Free energy of the hard-core lattice gas on a three-dimensional net with coordination 5 and 7

The infinite net has sites A, B, C and D in each cell (x,y,z). The bonds are A–A(0,0,1), A–B, A–C, A–C(0,−1,0), B–B(0,0,1), B–C, B–C(1,0,0), B–D, B–D(0,−1,0), C–D, D–D(0,0,1) and their translates, where a bare letter means cell 0. Each site holds n = 0 or 1 particles. The Boltzmann weight has a factor (1 − nᵢnⱼ) for each bond and (2/3)^nᵢ for each site. Z sums these weights on a box of N sites with free boundaries. Bound p = lim (ln Z)/N, which is −βf per site.

Bounds are rounded outwards (lower ones down, upper ones up), and the gaps between them come from the printed numbers.

Label sublattices by z mod 2, and give the states 0, 1 independent probabilities (1, 0) on A₀, B, C₁ and D₀; (3/5, 2/5) on A₁, C₀ and D₁, which breaks no exclusion. By Gibbs–Bogoliubov, p is at least any state's entropy plus its mean log weight, here 0.2524 + (3/20) ln(2/3), so p ≥ 0.1915.

Order the sites by z, then y, then x, then letter, and write the weight as a product of one factor W per site, which depends on that site and on a few earlier ones, its shield. Summing over the last site turns its W into a number R(shield), and so on backwards, so each site multiplies Z by between min R and max R. Moving a positive factor from some sites in one W to their translates in another leaves p unchanged, and can make R more even. Each site is numbered 0, and its shield 1, 2, … is the first k of its list, but always includes those before the semicolon, with which it interacts.
A: C(0,−1,0), A(0,0,−1); D(0,−1,0), B(0,0,−1), B(−1,0,0), D(0,0,−1), A(0,1,−1), B(0,1,−1), B(0,−1,0), D(1,−1,0)
B: A, D(0,−1,0), B(0,0,−1); D(0,0,−1), B(−1,0,0), B(0,1,−1), D(1,−1,0), B(1,0,−1), A(0,1,−1), D(1,0,−1)
C: B, A, B(−1,0,0); A(0,1,−1), D(0,0,−1), B(0,1,−1), D(0,1,−1), D(−1,0,0), A(0,2,−1), B(−1,1,−1)
D: C, B, D(0,0,−1); B(0,1,−1), D(0,1,−1), A(0,1,−1), A, D(−1,0,0), A(0,2,−1), B(0,2,−1)
States that break an exclusion within the shield cannot occur, and are left out.

With nothing moved, only the sites that interact with site 0 matter.
A: W = (1 − n₀n₁)(1 − n₀n₂) · (2/3)^n₀, so R(00) = 1 + 2/3 = 5/3, R(01) = R(10) = R(11) = 1.
B: W = (1 − n₀n₁)(1 − n₀n₂)(1 − n₀n₃) · (2/3)^n₀, so R(000) = 1 + 2/3 = 5/3, and otherwise R = 1.
C: With the exclusion already obeyed on 1–2, W = (1 − n₀n₁)(1 − n₀n₂)(1 − n₀n₃) · (2/3)^n₀, so R(000) = 1 + 2/3 = 5/3, and otherwise R = 1.
D: With the exclusion already obeyed on 1–2, W = (1 − n₀n₁)(1 − n₀n₂)(1 − n₀n₃) · (2/3)^n₀, so R(000) = 1 + 2/3 = 5/3, and otherwise R = 1.
Hence 1 × 1 × 1 × 1 ≤ e^(4p) ≤ 5/3 × 5/3 × 5/3 × 5/3, and 0.000 ≤ p ≤ 0.511.

At k = 2, move factors from 2 of A to 0 of A; 3 of B to 0 of B; 2 of C to 0 of A; 1 of C to 0 of B; 3 of C to 0 of B; 2 of D to 0 of B; 1 of D to 0 of C and 3 of D to 0 of D.
A: W = (1 − n₀n₁)(1 − n₀n₂) · (2/3)^n₀ · (3/4)^(n₀ − n₂) · (4/5)^n₀, so R(00) = 1 + 2/5 = 7/5, R(01) = R(11) = 4/3, R(10) = 1.
B: W = (1 − n₀n₁)(1 − n₀n₂)(1 − n₀n₃) · (2/3)^n₀ · (3/4)^(n₀ − n₃) · (4/5)^(3n₀), so R(000) = 1 + 32/125 = 157/125, R(010) = R(100) = R(110) = 1, and otherwise R = 4/3.
C: With the exclusion already obeyed on 1–2, W = (1 − n₀n₁)(1 − n₀n₂)(1 − n₀n₃) · (2/3)^n₀ · (5/4)^(−n₀ + n₁ + n₂ + n₃), so R(000) = 1 + 8/15 = 23/15, R(001) = R(010) = R(100) = 5/4, R(011) = R(101) = 25/16.
D: With the exclusion already obeyed on 1–2, W = (1 − n₀n₁)(1 − n₀n₂)(1 − n₀n₃) · (2/3)^n₀ · (5/4)^(−n₀ + n₁ + n₂ + n₃), so R(000) = 1 + 8/15 = 23/15, R(001) = R(010) = R(100) = 5/4, R(011) = R(101) = 25/16.
Hence 1 × 1 × 5/4 × 5/4 ≤ e^(4p) ≤ 7/5 × 4/3 × 25/16 × 25/16, and 0.111 ≤ p ≤ 0.380.

Next, arbitrary moved factors are optimized for each side separately, the lower one by a local search. The upper bound is then the Markov entropy decomposition, which replaces the entropy per site by that of a site given its shield. Gaps are relative to Δ ≈ 0.290, the midpoint of the best bounds.
k | shield states | p ≥ | p ≤ | gap/Δ | time
2 | 24 | 0.276 | 0.336 | 21% | 0.1 s
3 | 26 | 0.276 | 0.327 | 18% | 0.1 s
4 | 42 | 0.276 | 0.314 | 13% | 0.1 s
5 | 81 | 0.276 | 0.296 | 6.9% | 0.2 s
6 | 127 | 0.284 | 0.296 | 4.1% | 0.2 s
7 | 230 | 0.2849 | 0.2945 | 3.3% | 0.2 s
8 | 391 | 0.2850 | 0.2941 | 3.1% | 0.4 s
9 | 666 | 0.2858 | 0.2934 | 2.6% | 0.6 s
10 | 1,100 | 0.2860 | 0.2933 | 2.5% | 1 s

The Bethe approximation, 0.2928, is not excluded by the bounds. At k = 8, the upper bound is 0.511 with nothing moved, 0.3353 with one-site factors, 0.2958 with pairs and 0.2941 with triples, as with all factors.

The local distribution that attains the k = 10 upper bound has, uncertified, ⟨nᵢ⟩ = 0.170, against 0.150 in the product state. With the weight (2/3)^(nᵢ) changed to w^(nᵢ), the bounds on p are these.
w | product state ≥ | k = 8 ≥ | k = 8 ≤
1/3 | 0.107 | 0.1881 | 0.1911
1/2 | 0.152 | 0.2418 | 0.2476
3/5 | 0.176 | 0.2687 | 0.2764
2/3 | 0.191 | 0.2850 | 0.2941
3/4 | 0.209 | 0.303 | 0.315
4/5 | 0.220 | 0.314 | 0.327
7/8 | 0.235 | 0.329 | 0.344